Weighted cluster bounds for the ionic Hubbard model on a two-dimensional net with four-rings, 8-rings and four sites per cell at n = 5/4

Spin-½ electrons move on an infinite two-dimensional lattice with sites A, B, C and D in each cell. Each cell's bonds, with the far end's cell offset in brackets, are of three types:
  α: A–D, B–D
  β: B–C, C–A(1,1)
  γ: A–D(0,1), D–B(0,1)
Coordination numbers are 3 for A and B, 2 for C, and 4 for D.

  H = −Σ_bonds t T_ij + Σ_sites [U d_i + ε n_i],

with T_ij = Σ_σ (c†_iσ c_jσ + h.c.), n_i = n_i↑ + n_i↓ and d_i = n_i↑ n_i↓. Here t = 1 and U = 8; ε = 2 on A and B; ε = −2 on C and D. There are n = 5/4 electrons per site, or 5 per cell, and e is the ground-state energy per site. How well do clusters of 2 to 7 sites, and stars, bound e from below?

Bounds are rounded outwards (lower ones down, upper ones up), and levels are rounded down unless marked “about”. Unless stated otherwise, gaps and percentages come from the printed numbers.

Single bonds. Sharing each site's terms equally among its bonds writes H − μ Σ n_i, with μ = 8.4, as a sum of two-site operators h.
  α, 2 per cell (1 = A, 2 = D): h = −T_12 + (8/3) d_1 + 2 d_2 − (32/15) n_1 − 2.6 n_2. With N = 0 to 4 electrons the lowest levels are 0, −71/30 − (1/30)√949 ≥ −3.3936, −5.9285, −143/30 − (1/30)√1189 ≥ −5.9161 and −4.8.
  β, 2 per cell (1 = B, 2 = C): h = −T_12 + (8/3) d_1 + 4 d_2 − (32/15) n_1 − 5.2 n_2. The levels are 0, −11/3 − (1/15)√754 ≥ −5.4973, −8.5510, −23/3 − (1/15)√394 ≥ −8.9900 and −8.
  γ, 2 per cell (1 = A, 2 = D): the same h as α.
A cell has ⟨Σ n_i⟩ = 5, so e ≥ [2 × (−5.9285) + 2 × (−8.99) + 2 × (−5.9285) + 8.4 × 5]/4 = 0.0765.

Stars. Give each site its own terms, with μ = 6, and half of each of its bonds. Its neighbours then enter through a single orbital 2, with hopping ½√(Σt²).
  A and B: Σt² = 3 × 1², so h = −√0.75 T_12 + 8 d_1 − 4 n_1, with lowest levels 0, −2 − 0.5√19 ≥ −4.1795, −2 − √7 ≥ −4.6458, −2 − 0.5√19 ≥ −4.1795 and 0 for N = 0 to 4.
  C: Σt² = 2 × 1², so h = −√0.5 T_12 + 8 d_1 − 8 n_1, with lowest levels 0, −4 − 0.5√66 ≥ −8.0621, −9.0568, −8 − 0.5√2 ≥ −8.7072 and −8 for N = 0 to 4.
  D: Σt² = 4 × 1², so h = −T_12 + 8 d_1 − 8 n_1, with lowest levels 0, −4 − √17 ≥ −8.1232, −9.5232, −9 and −8 for N = 0 to 4.
So e ≥ [2 × (−4.6458) − 9.0568 − 9.5232 + 6 × 5]/4 = 0.5321.

Upper bounds come from trial states. Uncorrelated sites, filled at random so as to minimize just the on-site terms, have energy 1.5. A Hartree–Fock state (local spins up to 0.42, a net spin of 0.12 per site) gives e ≤ 1.0420. Separate strips holding 11/12 of the bonds, in matrix-product states of bond dimension 120, give e ≤ 0.9481. A gap is the distance from a lower bound to 0.9481, relative to the energy 1.5 − 0.9481 = 0.5519 gained over the uncorrelated sites.

Anderson's clusters. Averaging a ground state over the lattice's symmetries keeps its energy and gives equivalent terms equal means. The equivalent sites are A ~ B. So if a cluster operator h has the same total coefficient, for each type of term, as one cell of H − μ Σ n_i, then 4e − 5μ = ⟨h⟩, which is at least the lowest level λ of h over all sectors of particle number and Sᶻ. Each bound has its own best μ, and a cluster's means refer to a mixture of the lowest states of h with the right density. Several clusters (I, II, …) may share h, and then their λ add. In equal sharing, each of them counts once for every symmetric copy that it has per cell. The table gives the lower bound on e when each total is shared equally, and when the shares are optimized. Sites are named by position, so B10 is site B of cell (1,0).
row | sites | shape | bonds | largest sector | equal weights | optimized | gap | seconds
(a) | A00 D00 B01; B00 C00 D00 | path; path | 1α 1γ; 1α 1β | 9 | 0.2390 | 0.3798 | 103% | 0.1
(b) | B00 C00 D00; C00 A11 D12 | path; path | 1α 1β; 1β 1γ | 9 | 0.1959 | 0.1959 | 136% | <0.1
(c) | A00 D00 B01 C01 | path | 1α 1β 1γ | 36 | 0.4066 | 0.4531 | 90% | <0.1
(d) | C00 A11 D11 D12 | star | 1α 1β 1γ | 36 | 0.5741 | 0.5741 | 68% | <0.1
(e) | A00 D00 B01 C01 D01 | 4-ring, one dangling site | 2α 1β 2γ | 100 | 0.6112 | 0.6662 | 51% | 0.1
(f) | B00 C00 A11 D11 D12 | tree | 1α 2β 1γ | 100 | 0.3923 | 0.5766 | 67% | 0.1
(g) | C00 A11 D11 B12 C12 D12 | 4-ring, two dangling sites | 2α 2β 2γ | 400 | 0.6778 | 0.6778 | 49% | 0.1
(h) | A00 D00 A01 B01 C01 D01 B02 | 4-ring, three dangling sites | 3α 1β 3γ | 1225 | 0.5218 | 0.7078 | 44% | 2
(i) | B00 C00 A11 D11 B12 C12 D12 | 4-ring, three dangling sites | 2α 3β 2γ | 1225 | 0.6596 | 0.7252 | 40% | 2
With equal weights (f), (h) and (i) each lose to some smaller cluster.

Number the sites as listed, from 1. Row (a) has bonds α 12, γ 23 in I and α 13, β 12 in II. Its optimized weights, at μ = 7.23, round to
  h on I = −1.82 T_12 − 2 T_23 + 4.53 d_1 + 5.14 d_3 + 8.32 d_2 − 2.68 n_1 − 3.15 n_3 − 9.37 n_2.
  h on II = −0.18 T_13 − 2 T_12 + 6.33 d_1 + 8 d_2 − 0.32 d_3 − 4.63 n_1 − 9.23 n_2 + 0.14 n_3.
With 0, 1, 2, … electrons the lowest levels are about 0.00, −10.36, −16.09, −18.474, −18.476, −15.94, −12.41 on I; 0.00, −9.98, −15.94, −16.153, −16.155, −16.153, −13.43 on II. The proved minima give e ≥ [−18.4764 − 16.1554 + 7.23 × 5]/4 ≥ 0.3795. A separate certificate, not shown, has less rounded coefficients, and its own minima over all particle numbers give 0.3798.

Row (c) has bonds α 12, β 34, γ 23. Its optimized weights, at μ = 6.43, round to
  h = −2 T_12 − 2 T_34 − 2 T_23 + 4.27 d_1 + 11.73 d_3 + 8 d_4 + 8 d_2 − 2.35 n_1 − 6.51 n_3 − 8.43 n_4 − 8.43 n_2.
The levels are about 0.00, −10.64, −19.97, −26.47, −30.308, −30.337, −29.26, −25.91, −19.44. The proved minimum gives e ≥ [−30.3373 + 6.43 × 5]/4 ≥ 0.4531.

Row (e) has bonds α 12 35, β 34, γ 15 23. Its optimized weights, at μ = 6.21, round to
  h = −0.65 T_12 − 1.35 T_35 − 2 T_34 − 0.65 T_15 − 1.35 T_23 + 2.52 d_1 + 13.48 d_3 + 8 d_4 + 4 d_2 + 4 d_5 − 1.28 n_1 − 7.14 n_3 − 8.21 n_4 − 4.1 n_2 − 4.11 n_5.
The levels are about 0.00, −10.00, −17.69, −22.18, −25.96, −27.82, −28.387, −28.384, −27.31, −25.05, −17.68. The proved minimum gives e ≥ [−28.3873 + 6.21 × 5]/4 ≥ 0.6656. A separate certificate with less rounded coefficients gives 0.6662.

Row (i) has bonds α 34 57, β 12 23 56, γ 37 45. In its certificate, at μ = 6.38, h is the sum over rows of the coefficient times the average of the operators.
operators | equal share | mean at equal shares (uncertified) | optimized coefficient, rounded
T_ij on α bonds, total −2:
  T_34 | 1/2 | 0.83 | −1.13
  T_57 | 1/2 | 0.84 | −0.87
T_ij on β bonds, total −2:
  T_12 | 1/3 | 0.60 | −0.5
  T_23 | 1/3 | 0.92 | −1.16
  T_56 | 1/3 | 0.99 | −0.34
T_ij on γ bonds, total −2:
  T_37 | 1/2 | 0.83 | −1.13
  T_45 | 1/2 | 0.84 | −0.87
d_i on A and B, total 16:
  d_1 | 1/3 | 0.03 | 1
  d_3 | 1/3 | 0.11 | 9.53
  d_5 | 1/3 | 0.11 | 5.47
d_i on C, total 8:
  d_2 | 1/2 | 0.42 | 7.13
  d_6 | 1/2 | 0.52 | 0.87
d_i on D, total 8:
  d_4 | 1/2 | 0.59 | 4
  d_7 | 1/2 | 0.59 | 4
n_i on A and B, total −8.76:
  n_1 | 1/3 | 1.00 | −0.67
  n_3 | 1/3 | 0.97 | −5.13
  n_5 | 1/3 | 0.97 | −2.96
n_i on C, total −8.38:
  n_2 | 1/2 | 1.41 | −7.38
  n_6 | 1/2 | 1.51 | −1
n_i on D, total −8.38:
  n_4 | 1/2 | 1.58 | −4.19
  n_7 | 1/2 | 1.58 | −4.19
The levels are about 0.00, −8.03, −14.51, −19.53, −23.15, −26.16, −27.27, −28.26, −28.80, −28.999, −29.004, −28.47, −27.39, −24.22, −19.04. The proved minimum gives e ≥ [−29.0037 + 6.38 × 5]/4 ≥ 0.7240. A separate certificate with less rounded coefficients gives 0.7252. Equal weights let ⟨T_56⟩ exceed ⟨T_12⟩ by 0.39, and the optimum brings both to about 0.86.

Reweighting (i) gains 0.0656, or 23% of its gap at equal weights. By the unrounded bounds of separate runs, reweighting only d_i gives 25% of that gain, only T_ij gives 10% and only n_i gives 3%. Reweighting all but d_i gives 20%, all but T_ij gives 78% and all but n_i gives 35%.

The gap 0.2229 of (i) splits among the terms of H by the difference of their uncertified means:
term | coefficient per site | mean in the bound | in the best trial state | part of the gap
T_ij on α bonds | −0.5 | 0.7719 | 0.5749 | 0.099
T_ij on β bonds | −0.5 | 0.8574 | 0.6374 | 0.110
T_ij on γ bonds | −0.5 | 0.7720 | 0.5557 | 0.108
d_i on A and B | 4 | 0.0870 | 0.0672 | −0.079
d_i on C | 2 | 0.4684 | 0.5040 | 0.071
d_i on D | 2 | 0.5882 | 0.5411 | −0.094
n_i on A and B | 1 | 0.9823 | 0.9865 | 0.004
n_i on C | −0.5 | 1.4589 | 1.4974 | −0.019
n_i on D | −0.5 | 1.5765 | 1.5296 | 0.023

Result: 0.7252 ≤ e ≤ 0.9481, a gap of 40%. The lower bound comes from the separate certificate for row (i). The best mean-field energy found, 1.0420, is too high by 0.0939 to 0.3168.